Local-energy lower bounds in the M = 0⁻ sector of charges −3, −2, +3 with masses 1, 3, 3 in a plane

Particles 1, 2 and 3 have charges −3, −2, +3 and masses 1, 3, 3, and move in a continuous plane, with 1/r potentials. With ħ = 1,
H = p₁²/2 + p₂²/6 + p₃²/6 − 9/r₁ − 6/r₂ + 6/r₁₂,
where r₁ and r₂ are measured from particle 3 and p₃ = −p₁ − p₂.
The M = 0⁻ sector has angular momentum 0 and odd parity under reflection. It has no s orbitals, so its continuum starts at E∞ = −13.5, the 2p energy of the pair (1, 3), whose reduced mass is 0.75. Bound the bottom E₁ of its spectrum from below without knowing any higher level, with gaps relative to |E∞|.

Bounds and the final range are rounded outwards (lower ends down, upper ends up). Gaps come from the printed numbers.

Barta's inequality. Every function of the sector is A times a function of r₁, r₂, r₁₂, with A = x₁y₂ − y₁x₂. Take φ = N exp(−S) with N = A, which needn't be normalizable. Writing ψ = φf gives ⟨H⟩ = ∫ |φ|² Σᵢ|∇ᵢf|²/(2mᵢ) + ⟨Hφ/φ⟩, so E₁ is at least the infimum of the local energy Hφ/φ = V + Σᵢ(ΔᵢS − |∇ᵢS|² + 2∇ᵢS·∇ᵢN/N)/(2mᵢ), as the kinetic energy annihilates N. The poles of the potential V cancel if S's slope in each distance is exactly that pair's reduced mass times its attraction, divided by ½ (in a plane) plus the order of N's zero where that pair meets, here 0.75 × 9/1.5, 1.5 × 6/1.5 and −0.75 × 6/1.5. That gives S₀ = 4.5r₁ + 6r₂ − 3r₁₂ and, with θᵢ the angle at particle i,
Hφ/φ = −31.5 + 13.5 cos θ₁ + 6 cos θ₂ − 9 cos θ₃.
This is least on a straight line, since a stationary triangle would need all three cosines' coefficients to share a strict sign. With particle 1, 2 or 3 in the middle it is −48, −33 or −3, so E₁ ≥ −48. Dropping the repulsion and p₃² gives −42, which is better. From above, 126 Hylleraas terms give E₁ ≤ −14.694.

Cubic corrections. Take S = S₀ + P/(ℓ² + r₁² + r₂²) with ℓ = 0.6, where the cubic P leaves those slopes unchanged wherever two particles meet. Hφ/φ is concave in P, so the best P solves a convex problem. Its terms were dropped one at a time, always the one least missed on a sample of triangles. The table admits them in the reverse order, and gives the best bound so far:
term added | E₁ ≥ | gap/|E∞|
r₁₂² | −48 | 2.5
r₂(r₁² − r₁₂²) | −35.9 | 1.6
r₁³ | −30.4 | 1.2
r₁(r₂² − r₁₂²) | −29.9 | 1.1
r₂³ | −29.4 | 1.1
r₁₂³ | −28.3 | 1.0
[r₁r₂(r₁ + r₂ − r₁₂) + r₁₂(r₁² + r₂²)/2] | −23.72 | 0.67
r₁² | −22.47 | 0.58
r₂² | −21.97 | 0.54
r₁₂(r₁² − r₂²) | −21.97 | 0.54
With all the terms, ℓ = 0.1 gives −24.19, ℓ = 0.3 gives −22.5 and ℓ = 2 gives −29.4.

Certificates. Clearing denominators turns Hφ/φ − E into a polynomial of degree 11, and its Bernstein coefficients are checked to be nonnegative on boxes of size and shape that cover all triangles, however large. With P's coefficients rounded, which can cost a little,
P = 0.84r₁₂² − 2.4r₂(r₁² − r₁₂²) proves E₁ ≥ −35.9;
P = 1.6r₁₂² − 1.5r₁³ − 2r₂³ − 0.59r₁₂³ − 0.85r₁(r₂² − r₁₂²) − 1.7r₂(r₁² − r₁₂²) proves E₁ ≥ −28.9;
P = 1.1r₁² + 1.3r₁₂² − 4.8r₁³ − 4r₂³ − 2.4r₁₂³ − 3.3r₁(r₂² − r₁₂²) − 3.8r₂(r₁² − r₁₂²) + 4.6[r₁r₂(r₁ + r₂ − r₁₂) + r₁₂(r₁² + r₂²)/2] proves E₁ ≥ −22.73. On a few triangles, the local energy of S₀ compares as follows with that for the last P, whose three parts use the unrounded slopes:
r₁, r₂, r₁₂ | Hφ/φ for S₀ | S's three slopes | V | terms linear in S | quadratic term | Hφ/φ
0.2, 0.4, 0.4 | −25.1 | 4.83, 4.12, 0.0786 | −45.0 | 55.8 | −23.1 | −12.3
0.2, 0.4, 0.6 | −3.0 | 5.24, 4.91, −0.00714 | −50.0 | 61.3 | −17.7 | −6.4
0.2, 1, 0.8 | −48.0 | 4.98, 1.73, 1.34 | −43.5 | 55.3 | −15.7 | −3.9
0.2, 1, 1.2 | −3.0 | 5.35, 2.63, 0.520 | −46.0 | 56.4 | −20.1 | −9.7
0.4, 0.2, 0.2 | −33.0 | 2.80, 5.66, −0.936 | −22.5 | 31.4 | −20.9 | −12.0
0.6, 0.8, 1 | −18.6 | 3.25, 3.18, 1.07 | −16.5 | 10.6 | −14.2 | −20.1
0.8, 1, 0.2 | −48.0 | 3.59, 3.41, −1.55 | 12.8 | −1.5 | −22.0 | −10.7
1, 0.4, 0.8 | −26.7 | −0.0591, 6.12, 0.955 | −16.50 | 15.82 | −12.36 | −13.04

What holds the cubic bound down at ℓ = 0.6. The dual optimum (uncertified) is a distribution over the triangles where Hφ/φ is least. Each row merges nearby triangles and shows the heaviest:
weight | r₁, r₂, r₁₂
59% | 0.485, 0.484, 0.777
14% | 0.187, 0.187, ≈ 0 (flat)
11% | infinitely large, as 1.00 : 1.00 : ≈ 0 (flat)
8% | 0.510, ≈ 0, 0.510 (flat)
7% | infinitely large, as ≈ 0 : 1.00 : 1.00 (flat)
1% | ≈ 0, 0.521, 0.521 (flat)
< 1% | all others

Higher degrees. Take S = S₀ + P/(ℓ² + r₁² + r₂²)ⁿ, with P of degree 2n + 1 and ℓ from a coarse scan:
n | coefficients | ℓ | E₁ ≥ | gap/|E∞| | seconds
1 | 10 | 0.6 | −21.97 | 0.54 | 0.6
2 | 40 | 0.6 | −15.598 | 0.067 | 4
3 | 98 | 0.6 | −14.831 | 0.010 | 30
So −14.831 ≤ E₁ ≤ −14.694. The binding energy lies between 1.194 and 1.331.